Moment hierarchy for a compass–Heisenberg-type model on the hexagonal close-packed lattice, K = (−1, −1), J = 0.2

Spins 1/2 with Pauli matrices σ = (X, Y, Z) sit on the infinite hexagonal close-packed lattice. Its 3D cell has two sites (A1, A2), and A1(1,0,0) is A1 shifted by (1,0,0) cells. Each cell's twelve bonds form two symmetry classes:
class 1, K₁ = −1: x-bonds A1–A1(1,0,0), A1–A1(0,1,0), A1–A1(1,1,0); y-bonds A2–A2(1,0,0), A2–A2(0,1,0), A2–A2(1,1,0) (in a layer, making sheets)
class 2, K₂ = −1: x-bonds A1–A2(0,0,1), A1–A2(−1,0,1), A1–A2(0,1,1); y-bonds A1–A2, A1–A2(−1,0,0), A1–A2(0,1,0) (between layers, making a connected net)
H = Σ K σᵞᵢσᵞⱼ + J Σ σᵢ·σⱼ counts each bond once, with J = 0.2. Here γ is the bond's own axis. Bound the ground-state energy per site, e.

Bounds and proved ranges are rounded outwards (lower ends down, upper ends up), and a tiny safety margin can shift even round values. Gaps and percentages come from the printed numbers.

Let k₁, k₂ be the means of ⟨σᵞσᵞ⟩ over each class and c₁, c₂ those of ⟨σ·σ⟩ over each class. Then e = −3k₁ − 3k₂ + 0.6 c₁ + 0.6 c₂. A symmetry that permutes the bonds' axes permutes X, Y and Z with them, by a rotation that includes time reversal if the permutation is odd. One bond is diagonal in Bell states, with levels 0.4, 1.2, −0.8, −0.8. Term by term, e ≥ −6 × 0.8 = −4.8000.

Any state bounds e from above. These repeat a unit along the given cell vectors, perhaps with commuting or disjoint gates on top, so that interval arithmetic can evaluate them on the infinite lattice.
optimized unit | repeated by | e ≤
four unentangled spins | (1,0,0) (0,1,0) (0,0,2) | −3.0213
four spins with 24 commuting gates exp(−iθSᶻSᶻ), one a bond, in local axes | (1,0,0) (0,1,0) (0,0,2) | −3.0279
one 8-site cluster | (1,2,0) (1,1,−2) (1,0,0) | −3.0230
one 8-site cluster joined by two 4-site gates | (1,2,0) (1,1,−2) (1,0,0) | −3.0246

The matrix ⟨P†Q⟩ over any list of operators is positive semidefinite in every state. A ground state averaged over symmetries keeps its energy, so entries can be equated under translations and 12 point operations, and many vanish or coincide by spin symmetries and time reversal. Optimizing over the remaining entries, or moments, is a semidefinite program, whose dual certificate is verified in interval arithmetic. The list is centred on A1, with 1 included, and reach is the sum of an operator's sites' distances from the centre, in bonds. For example, with A1, A1(1,0,0), A2(0,0,1), A2 as sites 0 to 3, the matrix's real part includes
P \ Q | X₀ | X₁ | X₂ | iZ₀Y₂ | iZ₀Y₃
X₀ | 1 | k₁ | k₂ | ⟨Y₀Y₂⟩ | k₂
X₁ | k₁ | 1 | k₂ | 0 | 0
X₂ | k₂ | k₂ | 1 | −⟨Z₀Z₂⟩ | 0
iZ₀Y₂ | ⟨Y₀Y₂⟩ | 0 | −⟨Z₀Z₂⟩ | 1 | ⟨Y₂Y₃⟩
iZ₀Y₃ | k₂ | 0 | 0 | ⟨Y₂Y₃⟩ | 1

rung | operators added (how many) | moments | e ≥ | relative gap to −3.0279 | uncertified k₁, k₂, c₁, c₂ | seconds
1 | X, Y, Z to reach 1 (39); H's own bond strings to reach 1 (36) | 24 | −3.0825 | 1.8% | 0.83, 0.40, 0.98, 0.04 | <0.1
2 | X, Y, Z to reach 2 (171); H's own bond strings to reach 2 (108) | 645 | −3.0686 | 1.3% | 0.83, 0.40, 1.00, 0.04 | 0.5
3 | other Pauli strings on bonds to reach 2 (216) | 1230 | −3.0496 | 0.72% | 0.84, 0.38, 1.00, 0.03 | 2
4 | X, Y, Z to reach 3 (459) | 1419 | −3.0444 | 0.54% | 0.84, 0.38, 1.00, 0.03 | 5

Starting from rung 3's −3.0496, each group of operators is either dropped or extended by one shell:
operators | e ≥ if dropped | next reach (how many) | moments | e ≥ if extended
X, Y, Z | −3.0686 | 3 (459) | 1419 | −3.0444
H's own bond strings | −3.0496 | not run | – | –
other Pauli strings on bonds | −3.0686 | not run | – | –

Rung 4 raises the −4.8000 found by hand to −3.0444, with a separate certificate that isn't printed. So −3.0444 ≤ e ≤ −3.0279, which is 0.0066 to 0.0231 below the unentangled state's −3.0213. Minimizing and maximizing a mean under rung 3 and e ≤ −3.0279 bounds it too.
symmetry-averaged mean | rung 4, uncertified | best trial state | proved range
k₁ | 0.841 | 0.848 | 0.782 to 0.890
k₂ | 0.379 | 0.364 | 0.322 to 0.437
c₁ | 0.997 | 0.998 | not run
c₂ | 0.030 | 0.014 | −0.016 to 0.114

At other values of J, rung 3 and a state with commuting gates, its repeating unit and angles chosen afresh for each row, give these bounds, beside the rung's uncertified means:
J | e ≥ | e ≤ | relative gap | k₁ | k₂ | c₁ | c₂
−0.4 | −5.8671 | −5.8081 | 1.0% | 0.72 | 0.48 | 1.00 | 0.89
−0.2 | −4.7510 | −4.6995 | 1.1% | 0.76 | 0.46 | 1.00 | 0.83
0 | −3.7164 | −3.6389 | 2.1% | 0.82 | 0.42 | 0.99 | 0.42
0.4 | −2.4409 | −2.4246 | 0.67% | 0.85 | 0.37 | 0.99 | 0.0001
0.6 | −1.8959 | −1.6793 | 13% | 0.73 | 0.30 | 0.76 | −0.09
1 | −2.5332 | −2.2950 | 10% | −0.08 | −0.09 | −0.52 | −0.49